Twelve spin-½ fermions on Haldane's sphere at 2l = 11 with Gaussian repulsion, total spin 2

N = 12 spin-½ fermions share the 12 orbitals of one Landau level on a sphere, a finite shell with l = 11/2. That is the value 2l = N − 1 of the ferromagnetic ν = 1 state. With n_m the number of pairs of angular momentum 2l − m (spin triplets for odd m, singlets otherwise), and Haldane's pseudopotentials V_m as coefficients,
H = 0.713 n₀ + 0.516 n₁ + 0.381 n₂ + 0.287 n₃ + 0.22 n₄ + 0.174 n₅ + 0.141 n₆ + 0.118 n₇ + 0.101 n₈ + 0.091 n₉ + 0.084 n₁₀ + 0.081 n₁₁.
These are the rounded values for exp(−r²/8) in the n = 0 Landau level, with r the chord in magnetic lengths ℓ and radius √(11/2). There is no neutralizing background. Bound the lowest energy E with total spin S = 2.

After allowing for any numerical error, bounds are rounded outwards (lower ones down, upper ones up), and the certificate's constant down. Gaps come from the printed numbers, and the shares of the excess are rounded to sum to 100%.

The 12 numbers n_m ≥ 0 sum to 66, of which S(S + 1)/2 + 3N(N − 2)/8 = 48 are triplets. Spread evenly over the pair states they give 21.032, the mean energy of all 196,625 states with S = S_z = 2. The best S = 2 vector in 11,483 occupation states (4 s) gives E ≤ 19.639. Gaps to the upper bound are given as shares of the 1.393 gained below that mean.

Minimizing ⟨H⟩ over mean n_m, under conditions that every state obeys, bounds E from below. The rank-k density multipole has the square G_k = 12 + 2 Σ R_k(m) n_m ≥ 0, where the 6j symbol in R_k(m) = 12(−1)^m{11/2 11/2 11−m; 11/2 11/2 k} makes it a polynomial in x = (11 − m)(12 − m)/71.5 − 1: R₁ = x, R₂ = (429 x² + 6 x − 143)/280. The spin density gives G′_k = 36 + 2 (Σ_triplet − 3 Σ_singlet) R_k n_m ≥ 0.
With G₁ alone, the minimum 17.080 has n₃ = 42.2, n₄ = 18 and n₅ = 5.8, where R₁ ≈ 0.007, −0.217, −0.413 and G₁ = 0.
With G₁ and G₂ alone, the minimum 19.274 has n₁ ≈ 7.39, n₂ = 18, n₃ = 490/19 and n₁₁ = 163/11, where R₂ ≈ −0.055, −0.403, −0.510, 1.000 and G₁ = G₂ = 0.
With G₁, …, G₃ alone, the minimum 19.559 has n₁ ≈ 19.76, n₂ ≈ 4.28, n₃ ≈ 12.69, n₅ ≈ 15.55 and n₈ ≈ 13.72, where R₃ ≈ −0.429, −0.393, −0.049, 0.455, −0.167 and G₁ = G₂ = G₃ = 0.
With G₁, …, G₄ alone, the minimum 19.560 has n₁ ≈ 21.13, n₃ = 850/57, n₄ = 335/77, n₅ ≈ 11.54, n₈ ≈ 13.65 and n₁₁ ≈ 0.420, where R₄ ≈ −0.478, 0.395, 0.276, −0.087, −0.176, 1.000 and G₁ = G₂ = G₃ = G₄ = 0.
Each row gives the bound, and the multipole that its minimum violates most (relative to its constant term), both from unrounded n_m.
conditions | E ≥ | gap | worst multipole | time
G_k, k ≤ 1 | 17.080 | 184% | G₂ = −50 | <1 ms
G_k, k ≤ 2 | 19.274 | 26% | G₃ = −41 | <1 ms
G_k, k ≤ 3 | 19.559 | 5.7% | G₉ = −13 | 1 ms
G_k, k ≤ 4 | 19.560 | 5.7% | G₆ = −11 | 1 ms
G_k, k ≤ 5 | 19.560 | 5.7% | G₆ = −11 | 2 ms
G_k, k ≤ 6 | 19.562 | 5.5% | G₉ = −12 | 2 ms
G_k, k ≤ 8 | 19.562 | 5.5% | G₉ = −12 | 2 ms
G_k, k ≤ 10 | 19.563 | 5.5% | G′₇ = −6.5 | 2 ms
all G_k, G′_k | 19.563 | 5.5% | all ≥ 0 | 5 ms
Onsager's choice, subtracting the potential's own multipole expansion, gives 19.537 (gap 7.3%).

A rounded certificate for the full linear program subtracts
0.17686 G₁ + 0.05507 G₂ + 0.00893 G₃ + 0.00116 G₄ + 0.00046 G₅ + 0.0003 G₆ + 0.00012 G₉ + 0.00003 G′₇ + 0.00061 (triplets − 48)
from H, leaving the constant −2.88660 and pair energies ≥ 0.34013. So E ≥ 66·0.34013 − 2.88660 ≥ 19.561. The best trial state's excess of 0.078 over that sits, by unrounded values, in G₂ (56%), G₃ (28%) and G₄ (6%), with the other 10% in smaller terms. The unrounded certificate, which isn't printed, proves the stronger 19.563.

For cubic O, O†O + OO† has no three-body part, so it constrains the n_m too. Its positivity for O = a†a†a† (T1: 28 blocks up to 4×4, 30 ms) gives 19.579 (gap 4.3%). Adding O = a†a†a (T2: 33 blocks up to 12×12, 0.1 s) gives 19.599 (gap 2.9%). In all, 19.599 ≤ E ≤ 19.639, with the lower bound from the run with T2, whose own certificate isn't printed.

The mean n_m for m ≤ 9 at each optimum, and the structure factor from all the unrounded n_m (uncertified):
m | x | spread evenly | linear program | + T1, T2 | best trial
0 | 0.85 | 5.31 | 0.12 | 0.98 | 1.73
1 | 0.54 | 15.27 | 19.95 | 18.31 | 16.44
2 | 0.26 | 4.38 | 3.98 | 3.27 | 5.02
3 | 0.01 | 12.36 | 9.09 | 13.06 | 12.46
4 | −0.22 | 3.46 | 8.20 | 4.93 | 4.43
5 | −0.41 | 9.45 | 9.71 | 8.34 | 9.05
6 | −0.58 | 2.54 | 0 | 4.33 | 3.50
7 | −0.72 | 6.55 | 6.08 | 4.97 | 6.07
8 | −0.83 | 1.62 | 5.70 | 3.07 | 2.31
9 | −0.92 | 3.64 | 1.72 | 2.73 | 3.32
G_k/12 for k = 1, …, 11, linear program: 0, 0, 0, 0, 0, 0, 0.95, 1.27, 0, 0.94, 0.71.
+ T1, T2: 0.00, 0.02, 0.12, 0.23, 0.17, 0.27, 0.38, 0.51, 0.64, 0.80, 0.88.
Best trial: 0.00, 0.06, 0.20, 0.33, 0.41, 0.47, 0.51, 0.55, 0.59, 0.63, 0.66.

The same conditions, spin by spin:
S | E ≥ | E ≤
0 | 19.604 | 19.681
1 | 19.602 | 19.665
2 | 19.599 | 19.639
3 | 19.595 | 19.628
4 | 19.590 | 19.605
5 | 19.583 | 19.596
6 | 19.574 | 19.576
So the ground state has S = 6.